The best constant in an uncertainty relation for ⟨r⁸⟩

(a) For a particle in two dimensions and ħ = 1, let K be the infimum of ⟨p²⟩⟨r⁸⟩^(1/4). Enclose K, and compare it with Heisenberg's 1 for ⟨p²⟩⟨r²⟩.
(b) For a particle in two dimensions and ħ = 1, let K be the infimum of ⟨p²⟩⟨r⁸⟩^(1/4) over states with angular momentum ℓ = 2. Enclose K, and compare it with Heisenberg's 9 for ⟨p²⟩⟨r²⟩.
(c) For a particle in two dimensions and ħ = 1, let K be the infimum of ⟨p²⟩⟨r⁸⟩^(1/4) over states with angular momentum ℓ = 3. Enclose K, and compare it with Heisenberg's 16 for ⟨p²⟩⟨r²⟩.

Bounds are rounded outwards (lower ones down, upper ones up). Gaps and percentages come from the rounded numbers as printed.

(a) Dilating a state turns ⟨p²⟩ + ⟨r⁸⟩ into ⟨p²⟩/s² + s⁸⟨r⁸⟩. Minimizing over dilations shows that for H = p² + V, with V = r⁸, the lowest energy E₀ satisfies K = (4·5^(3/4)/25)E₀^(5/4). The ground state has no node, so work among radial states. Here ∇²ψ = ψ″ + ψ′/r, with weight r.

For real W(r), integrating ‖ψ′ + Wψ‖² by parts gives H = A†A + U, with A = d/dr + W and U = V + div W − W², where div W = W′ + W/r (it is enough to treat ψ that vanish near r = 0). As A†A ≥ 0, E₀ ≥ inf U, and a number lies under U if the difference can be written with no negative term.

With W = ar, U = r⁸ − a²r² + 2a, and inf U is largest near a = 1.32. For W = r,
  div W = 2 and W² = r²
  U = r⁸ − r² + 2
  U − 611/400 = r⁸ − r² + 189/400 = (r⁴ − 2/5)² + (4/5)(r² − 5/8)² ≥ 0
so E₀ ≥ 611/400 > 1.527. Hence K ≥ (4·5^(3/4)/25)(611/400)^(5/4) > 0.908.

Upper bound. The mean energy of any trial state is at least E₀. The state ψ = e^(−ar²/2) has ⟨rⁿ⁺²⟩/⟨rⁿ⟩ = (n + 2)/(2a), and kinetic energy a. So ⟨H⟩ = a + 24/a⁴, which has a minimum near a = 2.49, and a = 5/2 gives E₀ ≤ 5/2 + 384/625 = 3893/1250 < 3.115.

A more flexible state does better. Take ψ = (1 + 2r²)φ with φ = e^(−2r²), so that ψ′/φ = −8r³. Averaging over the normalized φ², ⟨rⁿ⁺²⟩/⟨rⁿ⟩ = (n + 2)/8, so ⟨r²⟩ = 1/4, ⟨r⁴⟩ = 1/8, ⟨r⁶⟩ = 3/32, ⟨r⁸⟩ = 3/32, ⟨r¹⁰⟩ = 15/128 and ⟨r¹²⟩ = 45/256. Then
  norm = ⟨4r⁴ + 4r² + 1⟩ = 1/2 + 1 + 1 = 5/2
  kinetic = ⟨64r⁶⟩ = 6
  potential = ⟨4r¹² + 4r¹⁰ + r⁸⟩ = 45/64 + 15/32 + 3/32 = 81/64
and E₀ ≤ (6 + 81/64)/(5/2) = 93/32 < 2.907. The same formula turns these into K ≤ (4·5^(3/4)/25)(3.115)^(5/4) < 2.214 and K ≤ (4·5^(3/4)/25)(2.907)^(5/4) < 2.031.

Power means grow with the power, so Heisenberg's relation gives K ≥ 1, which beats completing the square here.

So 1.000 ≤ K ≤ 2.031, a gap of 53% of K itself. Numerically (uncertified) K ≈ 1.9627. On the same scale the lower bounds 0.908 and 1.000 miss it by 54% and 49%, and the upper bounds 2.214 and 2.031 by 13% and 3.5%.

(b) Minimizing over dilations shows that for H = p² + V, with V = r⁸, the lowest energy E₀ with angular momentum ℓ = 2 satisfies K = (4·5^(3/4)/25)E₀^(5/4). Writing ψ = r²e^(2iθ)f(r) makes f a radial function in 6 dimensions, with ∇²f = f″ + 5f′/r and weight r⁵.

For real W(r), integrating ‖f′ + Wf‖² by parts gives H = A†A + U, with A = d/dr + W and U = V + div W − W², where div W = W′ + 5W/r (it is enough to treat f that vanish near r = 0).

With W = ar, U = r⁸ − a²r² + 6a, and inf U is largest near a = 2.55. For W = 5r/2,
  div W = 15 and W² = 25r²/4
  U = r⁸ − 25r²/4 + 15
  U − 19/2 = r⁸ − 25r²/4 + 11/2 = (r² − 7/6)²(r⁴ + 7r²/3 + 198/49) + 25r⁴/588 + r²/378 ≥ 0
so E₀ ≥ 19/2 = 9.5. Hence K ≥ (4·5^(3/4)/25)(19/2)^(5/4) > 8.92.

Upper bound. The state f = e^(−ar²/2) has ⟨rⁿ⁺²⟩/⟨rⁿ⟩ = (n + 6)/(2a), and kinetic energy 3a. So ⟨H⟩ = 3a + 360/a⁴, which has a minimum near a = 3.44, and a = 7/2 gives E₀ ≤ 21/2 + 5760/2401 = 61941/4802 < 12.900.

A more flexible state does better. Take f = (1 + 5r²)φ with φ = e^(−5r²/2), so that f′/φ = 5r − 25r³. Averaging over the normalized φ², ⟨rⁿ⁺²⟩/⟨rⁿ⟩ = (n + 6)/10, so ⟨r²⟩ = 3/5, ⟨r⁴⟩ = 12/25, ⟨r⁶⟩ = 12/25, ⟨r⁸⟩ = 72/125, ⟨r¹⁰⟩ = 504/625 and ⟨r¹²⟩ = 4032/3125. Then
  norm = ⟨25r⁴ + 10r² + 1⟩ = 12 + 6 + 1 = 19
  kinetic = ⟨625r⁶ − 250r⁴ + 25r²⟩ = 300 − 120 + 15 = 195
  potential = ⟨25r¹² + 10r¹⁰ + r⁸⟩ = 4032/125 + 1008/125 + 72/125 = 5112/125
and E₀ ≤ (195 + 5112/125)/19 = 29487/2375 < 12.416. The same formula turns these into K ≤ (4·5^(3/4)/25)(12.900)^(5/4) < 13.08 and K ≤ (4·5^(3/4)/25)(12.416)^(5/4) < 12.47.

Power means grow with the power, so Heisenberg's relation gives K ≥ 9, which beats completing the square here.

So 9.00 ≤ K ≤ 12.47, a gap of 28% of K itself. Numerically (uncertified) K ≈ 12.192. On the same scale the lower bounds 8.92 and 9.00 miss it by 27% and 26%, and the upper bounds 13.08 and 12.47 by 7.3% and 2.3%.

(c) Minimizing over dilations shows that for H = p² + V, with V = r⁸, the lowest energy E₀ with angular momentum ℓ = 3 satisfies K = (4·5^(3/4)/25)E₀^(5/4). Writing ψ = r³e^(3iθ)f(r) makes f a radial function in 8 dimensions, with ∇²f = f″ + 7f′/r and weight r⁷.

For real W(r), integrating ‖f′ + Wf‖² by parts gives H = A†A + U, with A = d/dr + W and U = V + div W − W², where div W = W′ + 7W/r (it is enough to treat f that vanish near r = 0).

With W = ar, U = r⁸ − a²r² + 8a, and inf U is largest near a = 3.03. For W = 3r,
  div W = 24 and W² = 9r²
  U = r⁸ − 9r² + 24
  U − 303/20 = r⁸ − 9r² + 177/20 = (r⁴ − 7/4)² + (7/2)(r² − 9/7)² + 1/560 ≥ 0
so E₀ ≥ 303/20 > 15.1. Hence K ≥ (4·5^(3/4)/25)(303/20)^(5/4) > 15.9.

Upper bound. The state f = e^(−ar²/2) has ⟨rⁿ⁺²⟩/⟨rⁿ⟩ = (n + 8)/(2a), and kinetic energy 4a. So ⟨H⟩ = 4a + 840/a⁴, which has a minimum near a = 3.84, and a = 4 gives E₀ ≤ 16 + 105/32 = 617/32 < 19.282.

A more flexible state does better. Take f = (1 + 5r²)φ with φ = e^(−5r²/2), so that f′/φ = 5r − 25r³. Averaging over the normalized φ², ⟨rⁿ⁺²⟩/⟨rⁿ⟩ = (n + 8)/10, so ⟨r²⟩ = 4/5, ⟨r⁴⟩ = 4/5, ⟨r⁶⟩ = 24/25, ⟨r⁸⟩ = 168/125, ⟨r¹⁰⟩ = 1344/625 and ⟨r¹²⟩ = 12096/3125. Then
  norm = ⟨25r⁴ + 10r² + 1⟩ = 20 + 8 + 1 = 29
  kinetic = ⟨625r⁶ − 250r⁴ + 25r²⟩ = 600 − 200 + 20 = 420
  potential = ⟨25r¹² + 10r¹⁰ + r⁸⟩ = 12096/125 + 2688/125 + 168/125 = 14952/125
and E₀ ≤ (420 + 14952/125)/29 = 67452/3625 < 18.608. The same formula turns these into K ≤ (4·5^(3/4)/25)(19.282)^(5/4) < 21.7 and K ≤ (4·5^(3/4)/25)(18.608)^(5/4) < 20.7.

Power means grow with the power, so Heisenberg's relation gives K ≥ 16, which beats completing the square here.

So 16.0 ≤ K ≤ 20.7, a gap of 23% of K itself. Numerically (uncertified) K ≈ 20.33. On the same scale the lower bounds 15.9 and 16.0 miss it by 22% and 21%, and the upper bounds 21.7 and 20.7 by 6.7% and 1.8%.